Choosing moments to bound the energy of the anion of 1,2,4-triazine in the Hubbard model

The neutral parent is C₃H₃N₃, with the SMILES c1cnncn1. Its six heavy atoms, numbered in that order, have one π orbital each, and the six bonds are 1–2–3–4–5–6 and 1–6. The Hamiltonian is H = −t Σ hᵢⱼ + Σ εᵢnᵢ + U Σ nᵢ↑nᵢ↓, where hᵢⱼ = Σσ (c†ᵢσ cⱼσ + h.c.) hops along a bond. Here t = 1 and U = 3, so energies are in units of t. The site energy εᵢ is −0.5 on nitrogens 3, 4 and 6, and 0 elsewhere.

E₀ is the lowest energy of this finite lattice model with seven π electrons. Which of nine families of constraints raise a lower bound on it most?

Bounds are rounded outwards (lower ones down, upper ones up), and in the table of candidates, shares between 1.5% and 2% are rounded down. Unless stated otherwise, gaps and percentages come from the printed numbers.

The Hückel levels are −2.279, −1.400, −1.115, 0.615, 0.900 and 1.779, so seven free electrons leave an open shell, with one in the orbital at 0.615, at a total of −8.97. With the interaction, the best determinant found gives E₀ ≤ −3.0213, and a Lanczos vector of spin 1/2 over 300 determinants gives E₀ ≤ −3.6566. Their difference, 0.6353, serves as the correlation energy.

A ground state chosen with total Sᶻ = ½ makes the matrix ⟨A†B⟩ positive semidefinite for A, B in any list of operators, and has ⟨A†(Σnᵢ − 7)⟩ = ⟨A†(Sᶻ − ½)⟩ = 0, so the least ⟨H⟩ under these conditions is a lower bound. The first list has 1, cᵢσ, nᵢ, nᵢ↑nᵢ↓, cᵢ↑cᵢ↓, the spins Sᵢ and their adjoints. There are 213 unknown moments, and the bound is −5.9493. No state has the optimal moments found. They make atom 5 empty, single and double with probabilities p₀ = 0.000, p₁ = 1.000 and p₂ = 0.000, for which Cauchy–Schwarz limits √(⟨h₄₅⟩² + ⟨h₅₆⟩²) to √(8p₁)(√p₀ + √p₂) = 0.00, yet they have √(1.479² + 1.117²) = 1.85.

At atom 1 the equations of motion are
  [c₁↑, H] = −c₂↑ − c₆↑ + 3n₁↓c₁↑,
  [n₁↓c₁↑, H] = 3n₁↓c₁↑ − (n₁↓c₂↑ − S⁻₁c₂↓ + c†₂↓c₁↑c₁↓) − (n₁↓c₆↑ − S⁻₁c₆↓ + c†₆↓c₁↑c₁↓).
They suggest some of these nine candidates, each taken together with adjoints, spin-rotated images and i ↔ j:
- Hubbard operators: nᵢ↓cᵢ↑ on the 6 atoms
- bond hops: c†ᵢσ cⱼσ′ on the 6 bonds
- spin-dressed electrons: Sᶻᵢcⱼ↑ + S⁻ᵢcⱼ↓ on the 6 bonds
- charge-dressed electrons: nᵢcⱼ↑ on the 6 bonds
- spin-3/2 operators: S⁺ᵢcⱼ↓ on the 6 bonds
- distant charge dressings: nᵢcₖ↑ on the 6 pairs i, k two bonds apart
- distant hops: c†ᵢσ cₖσ′ on the 6 pairs i, k two bonds apart
- two-site density matrices: ρ ⪰ 0 on the 6 bonds
- stationarity conditions: ⟨[H, A†B]⟩ = 0, true of any eigenstate, for A and B of the form cᵢ↑ or nᵢ↓cᵢ↑

Each round tries every candidate left. The table gives the share of the remaining gap that it closes, and the best is kept. A row ends when its family is kept. We stop after six rounds. Figures for sets whose bounds aren't printed use unrounded values.

candidate | round 1 | round 2 | round 3 | round 4 | round 5 | round 6
Hubbard operators | 75% | 12% | 11% | 42%
bond hops | 76%
spin-dressed electrons | <0.1% | 23% | 20%
charge-dressed electrons | 39% | 2% | 1% | 10% | 17%
spin-3/2 operators | 0.1% | <0.1% | 1.8% | 2% | 14% | 18%
distant charge dressings | 1% | <0.1% | 1% | 6% | 7% | 13%
distant hops | 1% | 28%
two-site density matrices | 40% | 3% | 15% | 12% | 3% | 3%
stationarity conditions | 0% | <0.1% | 1% | 1% | 3% | 5%

round | added | moments | largest block | seconds for the kept set | E₀ ≥ | gap/correlation energy
1 | bond hops | 585 | 41 | 0.6 | −4.2096 | 87%
2 | distant hops | 1059 | 65 | 2.8 | −4.0561 | 63%
3 | spin-dressed electrons | 1179 | 65 | 3.4 | −3.9750 | 50%
4 | Hubbard operators | 1305 | 65 | 4.1 | −3.8424 | 29%
5 | charge-dressed electrons | 1689 | 65 | 5.3 | −3.8115 | 24%
6 | spin-3/2 operators | 2265 | 65 | 12 | −3.7833 | 20%

The distant hops work together with the bond hops: they raise the bound by 0.029 in round 1, but by 0.1535 in round 2. Once the bond hops are in, the gain from Hubbard operators falls from 1.727 to 0.068. Leaving one family out of the final set multiplies its gap by 1.24 (bond hops), 1.24 (distant hops), 2.3 (spin-dressed electrons), 2.1 (Hubbard operators), 1.27 (charge-dressed electrons) and 1.22 (spin-3/2 operators).

Here are some uncertified moments of the optima found, beside the trial state's. Some spin correlations are left out.

moment | round 1 | round 2 | round 6 | trial state
⟨n₁⟩ | 1.115 | 1.124 | 1.111 | 1.112
⟨n₂⟩ | 1.108 | 1.115 | 1.089 | 1.052
⟨n₃⟩ | 1.228 | 1.220 | 1.249 | 1.288
⟨n₄⟩ | 1.219 | 1.212 | 1.230 | 1.239
⟨n₅⟩ | 1.106 | 1.101 | 1.077 | 1.029
⟨n₁↑n₁↓⟩ | 0.181 | 0.189 | 0.199 | 0.210
⟨n₂↑n₂↓⟩ | 0.177 | 0.184 | 0.189 | 0.180
⟨n₃↑n₃↓⟩ | 0.269 | 0.259 | 0.296 | 0.330
⟨n₄↑n₄↓⟩ | 0.263 | 0.254 | 0.286 | 0.303
⟨n₅↑n₅↓⟩ | 0.177 | 0.176 | 0.185 | 0.172
⟨h₁₂⟩ | 1.095 | 1.089 | 1.169 | 1.327
⟨h₁₆⟩ | 1.042 | 0.993 | 0.939 | 0.797
⟨h₂₃⟩ | 1.059 | 1.030 | 1.030 | 1.013
⟨h₃₄⟩ | 1.026 | 0.981 | 0.922 | 0.794
⟨h₄₅⟩ | 1.079 | 1.069 | 1.135 | 1.274
⟨S₁·S₂⟩ | – | – | −0.279 | −0.340
⟨S₁·S₆⟩ | – | – | −0.156 | −0.073
⟨S₂·S₃⟩ | – | – | −0.198 | −0.177
⟨S₃·S₄⟩ | – | – | −0.127 | −0.055

The mean occupations per one-electron orbital, each rounded on its own, are:

level | round 1 | round 2 | round 6 | trial state
−2.279 | 1.889 | 1.860 | 1.938 | 1.911
−1.400 | 1.939 | 1.934 | 1.909 | 1.950
−1.115 | 1.928 | 1.905 | 1.860 | 1.874
0.615 | 0.668 | 0.704 | 0.795 | 1.007
0.900 | 0.542 | 0.529 | 0.388 | 0.150
1.779 | 0.035 | 0.069 | 0.110 | 0.108

With the multipliers checked in interval arithmetic, the families kept give −3.7833 ≤ E₀ ≤ −3.6566. For other values of U, here is the bracket with the first list and Hubbard operators, and the share of it that one more family closes.

U | 1 | 2 | 4 | 8 | 16
E₀ ≤ | −7.020 | −5.254 | −2.196 | 2.826 | 11.507
E₀ ≥ | −7.125 | −5.597 | −2.932 | 1.770 | 10.315
bond hops | 14% | 16% | 13% | 6% | 2%
spin-dressed electrons | 60% | 59% | 55% | 53% | 54%
charge-dressed electrons | 25% | 22% | 23% | 27% | 38%
spin-3/2 operators | 10% | 6% | 4% | 3% | 2%
distant charge dressings | 10% | 8% | 5% | 4% | 4%
distant hops | 0% | 0% | 0% | 0% | 0%
two-site density matrices | 14% | 10% | 20% | 40% | 61%
stationarity conditions | 2% | 1% | 1% | 0.3% | 0.2%